Lehmann's bounds on two ¹B₁g levels of two electrons on charges 1/2, 3/2, 3/2, 3/2 and 3/2 (centred square, R = 1.5 bohr)

Two electrons move in the continuum around fixed point charges: X(2), X(3), X(4) and X(5) go round a square, at a distance R from X(1) at its centre, where R = 1.5. In atomic units Ĥ = h₁ + h₂ + 1/r₁₂, with h = −∇²/2 − (1/2)/r_X(1) − (3/2)/r_X(2) − (3/2)/r_X(3) − (3/2)/r_X(4) − (3/2)/r_X(5). Energies omit the Coulomb energy among the centres, 4·(3/4)/1.5 + 4·(9/4)/2.121 + 2·(9/4)/3 ≈ 7.743. The point group is D4h, with X(1) at (0, 0, 0) and X(2) at (1.50, 0, 0) and the others placed by symmetry. In the sector ¹B₁g (transforming like x² − y²), the levels are E₀ ≤ E₁ ≤ …, with each multiplet counted once. Enclose the lowest few together.

Energy bounds are rounded outwards (lower ones and ρ down, upper ones up), and certified gaps are rounded up. The height above E₀ and its percentage come from the printed bounds.

The states of h below −1.05 are counted by the eigenvalues above 1 of its Birman–Schwinger kernel. Expanding that in 1425 Sturmians, with a bound on the rest, shows that eigenvalue number 27 is at most 0.969, so there are only 26: 5×a₁g + 4×eu + 2×b₁g + 3×a₂u + 2×b₂g + 2×eg + b₂u + b₁u. Gaussian orbitals |i⟩ approximate those, and 2×eu + 2×a₁g + b₂g + eg more allow for correlation. Bounds on their residuals prove h ≥ Σ eᵢ|i⟩⟨i| − 1.05(1 − P), where P projects on all 35. These are the main ones used below, with their radius about the centre of charge, their mean inverse distance from each kind of centre (which shows where they sit) and their e:

orbital | √⟨r²⟩ | ⟨1/r_X(1)⟩ | ⟨1/r_X(2)⟩ | e
1a₁g | 1.36 | 1.01 | 0.72 | −3.901
1eu | 1.67 | 0.70 | 0.75 | −3.302
1b₁g | 1.83 | 0.61 | 0.79 | −2.840
2a₁g | 2.0 | 0.94 | 0.59 | −2.272
3a₁g | 2.6 | 0.47 | 0.43 | −1.784
2eu | 3.1 | 0.41 | 0.40 | −1.630
3eu | 2.6 | 0.49 | 0.49 | −1.529
2b₁g | 3.6 | 0.34 | 0.36 | −1.341

Without repulsion a configuration has its bare energy, the sum of its e. A state with an electron outside P is only known to lie above −3.901 − 1.05 = −4.951, a ceiling on every bound from these orbitals. Bazley's projection restores part of the repulsion: by Cauchy–Schwarz, 1/r₁₂ is at least the operator that is (Q r₁₂ Q)⁻¹ on a set Q of configurations and 0 elsewhere, so that replacement lowers every level.

Alone in Q, a configuration is lifted by 1/⟨r₁₂⟩, which is less than its true ⟨1/r₁₂⟩, while the others stay at their bare energies. The lowest few are:

sector | configuration | bare | ⟨r₁₂⟩ | bare + 1/⟨r₁₂⟩ | ⟨1/r₁₂⟩
¹B₁g | 1a₁g 1b₁g | −3.901 − 2.840 = −6.741 | 2.050 | −6.25 | 0.699
¹B₁g | (1eu)² | −3.302 − 3.302 = −6.604 | 2.104 | −6.13 | 0.711
¹B₁g | 1a₁g 2b₁g | −3.901 − 1.341 = −5.242 | 3.640 | −4.97 | 0.344
¹B₁g | 1b₁g 2a₁g | −2.840 − 2.272 = −5.112 | 2.402 | −4.70 | 0.588
¹B₁g | 1eu 2eu | −3.302 − 1.630 = −4.932 | 3.238 | −4.62 | 0.429
¹B₁g | 1eu 3eu | −3.302 − 1.529 = −4.831 | 2.765 | −4.47 | 0.500
¹B₁g | 1b₁g 3a₁g | −2.840 − 1.784 = −4.624 | 2.983 | −4.29 | 0.410

That projection supplies a ρ ≤ Eₙ. Take the lowest n Ritz functions ψ of K correlated Gaussians, with upper bounds λ and residuals r = (Ĥ − λ)ψ. If their matrix of (Ĥ − x)(Ĥ − ρ) has k negative eigenvalues, then at least k levels lie between x and ρ, so Eₙ₋ₖ > x. That is Lehmann's bound. Even with half its kinetic energy, h is certified to stay above −5.3. So with T the electrons' kinetic energy and any s > 0, Ĥ + c ≥ (T + s)/2 for c = 10.6 + s/2. Dividing the product by Ĥ + c gives a weighted bound, in which (ρ + c)μ takes the place of ‖r‖² when x is near λ, for a certified μ ≥ 2⟨r|(T + s)⁻¹|r⟩. For comparison, "one by one" estimates the gap from applying that to single functions from the top down, each taking as its ρ the better of the result for the level above and Bazley's bound on it.

¹B₁g has 7·2 (a₁g⊗b₁g) + 6·7/2 (eu⊗eu) + 3·1 (a₂u⊗b₂u) + 3·4/2 (eg⊗eg) = 44 configurations. With Q made from the lowest orbitals:

orbitals | size of Q | E₀ ≥ | E₁ ≥ | E₂ ≥
3 | 1 | −6.741 | −6.129 | −5.242
4 | 2 | −6.331 | −5.896 | −5.242
7 | 3 | −6.325 | −5.884 | −5.242
12 | 7 | −6.325 | −5.866 | −5.242
17 | 15 | −6.318 | −5.851 | −4.958
26 | 26 | −6.318 | −5.847 | −4.957
31 | 39 | −6.315 | −5.830 | −4.953
35 | 44 | −6.315 | −5.823 | −4.953

Take n = 2, ρ = −4.953, s = 2 and c = 11.6. In brackets is each Ritz value's gap to its weighted lower bound, with both rounded outwards:

K | λ₀ | λ₁ | seconds
8 | −6.287 (0.196) | −5.725 (0.405) | 0.4
16 | −6.302 (0.057) | −5.742 (0.124) | 1
32 | −6.3072 (0.0079) | −5.747 (0.024) | 3.1
64 | −6.3078 (0.0012) | −5.7489 (0.0034) | 11
128 | −6.30795 (0.00014) | −5.74911 (0.00037) | 49
256 | −6.307962 (0.000020) | −5.749128 (0.000046) | 240

At K = 256, the certified gaps compare with the estimates from the matrix's diagonal alone:

level | ‖r‖²/(ρ − λ) | unweighted gap | μ(ρ + c)/(ρ − λ) | weighted gap | one by one
E₀ | 0.0367/1.354962 ≈ 0.027 | 0.028 | 3.80×10⁻⁶·6.647/1.354962 ≈ 1.9×10⁻⁵ | 0.000020 | 4.0×10⁻⁵
E₁ | 0.0452/0.796128 ≈ 0.057 | 0.057 | 5.39×10⁻⁶·6.647/0.796128 ≈ 4.5×10⁻⁵ | 0.000046 | 4.5×10⁻⁵

level | leading configurations (uncertified) | best enclosure | height above E₀
E₀ | 1a₁g 1b₁g 61%, (1eu)² 38% | [−6.307982, −6.307962] | —
E₁ | (1eu)² 57%, 1a₁g 1b₁g 36% | [−5.749174, −5.749128] | [0.558788, 0.558854] (±0.0059%)